Charge transfer with four strictly correlated electrons on 8 sites of a square lattice

A finite lattice model has four electrons, at most one per site. The sites are A (2,0), B (0,1), C (1,1), D (2,1), E (1,2), F (2,2), G (1,3), H (2,3):

      A
  B C D
    E F
    G H

The Coulomb pair energy 36/r is rounded to w = 36, 25, 18, 16, 13, 12, 11 at squared distances r² = 1, 2, 4, 5, 8, 9, 10. For 0 ≤ x ≤ 0.8 the mean occupations are ρ = A 0.2 + x, B 0.4, C 0.1 + x, D 0.9 − x, E 0.9 − x, F 0.6, G 0.9 − x, H x. A plan is a mixture of configurations (lists of occupied sites) with these means, and V(x) is the least mean repulsion of any plan.

The pair energies are
   B  C  D  E  F  G  H
A 16 25 36 16 18 11 12
B    36 18 25 16 16 13
C       36 36 25 18 16
D          25 36 16 18
E             36 36 25
F                25 36
G                   36

Lower bounds. For a potential u on the sites, let c be the least of repulsion minus summed u over the 70 configurations. Averaging over a plan gives V(x) ≥ c + Σ u_i ρ_i(x), a line of slope u_A + u_C + u_H − u_D − u_E − u_G. Each u below is optimal at the stated x, and a configuration that attains c is in brackets.
1. At x = 0, u = (4, 0, 27, 36, 47, 38, 18, 6) has c = 122 − 87 = 35 (ACFG) and Σuρ = 117.2 − 64x, so V ≥ 152.2 − 64x.
2. At x = 0.8, u = (15, 14, 37, 32, 26, 28, 0, 10) has c = 136 − 94 = 42 (ABCF) and Σuρ = 81.3 + 4x, so V ≥ 123.3 + 4x.
3. Lines 1 and 2 cross at x ≈ 0.43, where u = (18, 10, 39, 47, 34, 42, 0, 10) has c = 140 − 117 = 23 (ABDF) and Σuρ = 109.6 − 14x, so V ≥ 132.6 − 14x.
4. Lines 1 and 3 cross at x ≈ 0.39, where u = (8, 0, 27, 40, 47, 42, 18, 10) has c = 122 − 95 = 27 (ACFG) and Σuρ = 124 − 60x, so V ≥ 151 − 60x.
5. Lines 2 and 3 cross at x ≈ 0.52, where u = (22, 14, 42, 44, 33, 35, 0, 10) has c = 136 − 113 = 23 (ABCF) and Σuρ = 104.5 − 3x, so V ≥ 127.5 − 3x.
6. Lines 3 and 5 cross at x ≈ 0.46, where u = (22, 14, 43, 47, 34, 38, 0, 10) has c = 136 − 117 = 19 (ABCF) and Σuρ = 110 − 6x, so V ≥ 129 − 6x.

Upper bounds. At both ends, and wherever the highest line changes, a plan attains it:
x = 0: 0.4 DEFG + 0.3 BDEG + 0.1 ACFG + 0.1 ADEG + 0.1 BDEF costs 0.4·174 + 0.3·136 + 0.1·122 + 0.1·140 + 0.1·156 = 152.2.
Lines 1 and 4, x = 1.2/4 = 0.3: 0.4 ACFG + 0.3 BDEH + 0.1 ADEG + 0.1 BDEF + 0.1 DEFG costs 0.4·122 + 0.3·124 + 0.1·140 + 0.1·156 + 0.1·174 = 133.
Lines 4 and 3, x = 18.4/46 = 0.4: 0.5 ACFG + 0.3 BDEH + 0.1 ADEH + 0.1 BDEF costs 0.5·122 + 0.3·124 + 0.1·132 + 0.1·156 = 127.
Lines 3 and 6, x = 3.6/8 = 0.45: 0.45 ACFG + 0.35 BDEH + 0.05 ABDF + 0.05 ACEF + 0.05 ACFH + 0.05 ADEH costs 0.45·122 + 0.35·124 + 0.05·140 + 0.05·156 + 0.05·132 + 0.05·132 = 126.3.
Lines 6 and 5, x = 1.5/3 = 0.5: 0.4 ACFG + 0.3 BDEH + 0.1 ABCF + 0.1 ACFH + 0.1 ADEH costs 0.4·122 + 0.3·124 + 0.1·136 + 0.1·132 + 0.1·132 = 126.
Lines 5 and 2, x = 4.2/7 = 0.6: 0.3 ACFG + 0.2 ACFH + 0.2 BDEH + 0.1 ABCF + 0.1 ABDH + 0.1 ACEH costs 0.3·122 + 0.2·132 + 0.2·124 + 0.1·136 + 0.1·113 + 0.1·130 = 125.7.
x = 0.8: 0.4 ACFH + 0.2 ABCH + 0.1 ABCF + 0.1 ABDH + 0.1 ACEH + 0.1 ACFG costs 0.4·132 + 0.2·118 + 0.1·136 + 0.1·113 + 0.1·130 + 0.1·122 = 126.5.
Mixing neighbouring plans attains it in between, so V is exact throughout. Its greatest sag below its end-to-end chord is 12.35, and relative to that the largest gap was 13% with 2 lines, 4.7% with 3 or 4 and 0.88% with 5.

At a kink two potentials are optimal, so their difference stops a combination of counts n from fluctuating:
x | slope | in every optimal plan
0.3 | −64 → −60 | n(ADFH) = 2
0.4 | −60 → −14 | 12n(C) + 10n(AB) + 7n(D) − 13n(E) − 18n(G) = 4, and also n(AB) = 1
0.45 | −14 → −6 | n(ABC) − n(F) = 1
0.5 | −6 → −3 | 3n(DF) + n(CE) = 4
0.6 | −3 → 4 | 7n(BGH) + 2n(C) − 5n(D) = 9, and also n(ADEF) = 2
For any bias b between −60 and −14, V(x) − bx is least at x = 0.4.